Glauber dynamics of a lattice gas on the pyrochlore lattice

Every site of the pyrochlore lattice (each site has 6 neighbours) has a particle (●) or none (○). A configuration's weight has a factor 1/4 per bond with both ends occupied and 1/2 per particle. At rate 1 each site is redrawn given the rest. Bound the generator's least nonzero decay rate Δ, for all large periodic systems whose sides are multiples of 6 cells.

All bounds and ranges are rounded outwards (lower limits down, upper ones up). The percentage width comes from the printed bounds.

Dobrushin's bound. A one-site difference between two coupled copies heals at rate 1. It spreads to a neighbour no faster than its influence, the total variation by which it changes that neighbour's law. So Δ ≥ 1 − Σ influence. Throughout, outside neighbours are treated as independent, even if shared or adjacent, which only adds cases. A site's law, as one neighbour (the partner) changes, with one row for each value of its odds:
other neighbours | odds ●:○ without the partner | P(●) if the partner is ●, ○ | influence (decimals rounded up)
●●●●● | 1:2048 | 1/8193, 1/2049 | 0.00037
●●●●○ | 1:512 | 1/2049, 1/513 | 0.0015
●●●○○ | 1:128 | 1/513, 1/129 | 128/22059
●●○○○ | 1:32 | 1/129, 1/33 | 32/1419
●○○○○ | 1:8 | 1/33, 1/9 | 8/99
○○○○○ | 1:2 | 1/9, 1/3 | 2/9
Here 1 − (6·2/9) is −1/3, so it fails.

Pairs. Minus the generator is a sum H of projectors hₓ = 1 − (conditional average over site x), which commute unless adjacent, so H² ≥ H + Σ{h,h′} over bonds. Also {h,h′} ≥ −c(h + h′), with c the two sites' maximal correlation given the rest. The largest distinct values:
their odds without each other | joint weights | c²
1:2, 1:2 | [[1,8], [8,16]] | 48²/(9·24·9·24) = 4/81
So the largest c equals the largest influence, and this gains nothing on Dobrushin.

The coefficient of h may depend on the other sites, which h leaves alone. An exact check shows {h,h′} + ah + a′h′ ≥ 0 with these a, listed by the site's odds without its partner, for partner ●, ○:
1:2048 → −0.111, 2.586; 1:512 → −0.327, 0.051; 1:128 → 0.213, 0.006; 1:32 → 0.312, 0.021; 1:8 → 0.435, 0.069; 1:2 → 0.606, 0.159
Over its bonds, a site's a add up to −6·0.111 = −0.666 amid ●●●●●●; 2.586 − 5·0.327 = 0.951 amid ●●●●●○; 2·0.051 + 4·0.213 = 0.954 amid ●●●●○○; 3·0.006 + 3·0.312 = 0.954 amid ●●●○○○; 4·0.021 + 2·0.435 = 0.954 amid ●●○○○○; 5·0.069 + 0.606 = 0.951 amid ●○○○○○; 6·0.159 = 0.954 amid ○○○○○○. The largest possible sum is 0.954, so Δ ≥ 0.046.

Clusters. A semidefinite program shares the products in H² among the bonds and the connected sets of k sites, so that each set's Σb{h,h′} + Σah is ≥ 0 for every boundary. Then Δ ≥ 1 − Σa, summed over the sets that contain a site.
k | shapes | boundary cases | Δ ≥ (each a constant) | Δ ≥ (each a depends on the neighbours) | unknowns in the latter | seconds
2 | 1 | 21 | fails (≈ −0.33) | 0.0503 | 12 | 0.05
3 | 2 | 161 | 0.333 | 0.432 | 57 | 0.5
4 | 3 | 881 | 0.556 | 0.593 | 125 | 16
Without the positive products of non-neighbours, k = 4 gives 0.593.

Upper bound. Δ ≤ ⟨H²⟩/⟨H⟩ for any test function. Take Σεₓuₓ, with u = 1, 0 on ●, ○ and ε having phases in multiples of π/3 whose differences have mean cosine −1/3 (averaging over the pattern's symmetric images gives every such bond that mean). With dₓ = hₓuₓ, the ratio is 1 + 2Σ_bonds Re(ε*ε′)⟨dd′⟩/Σ_sites |ε|²⟨d²⟩. Each average lies between its extremes over all boundary conditions of a surrounding patch:
patch | ⟨d²⟩ | ⟨dd′⟩ | Δ ≤
10 sites (0.02 s) | 0.091 to 0.2 | 0.0108 to 0.0407 | 0.892
14 sites (0.04 s) | 0.091 to 0.184 | 0.0109 to 0.0361 | 0.882
20 sites (0.6 s) | 0.092 to 0.154 | 0.0109 to 0.0292 | 0.859
Per cell, the last is 1 + (−8·0.0109)/(4·0.154). So 0.593 ≤ Δ ≤ 0.859, a width of 31% of the upper bound.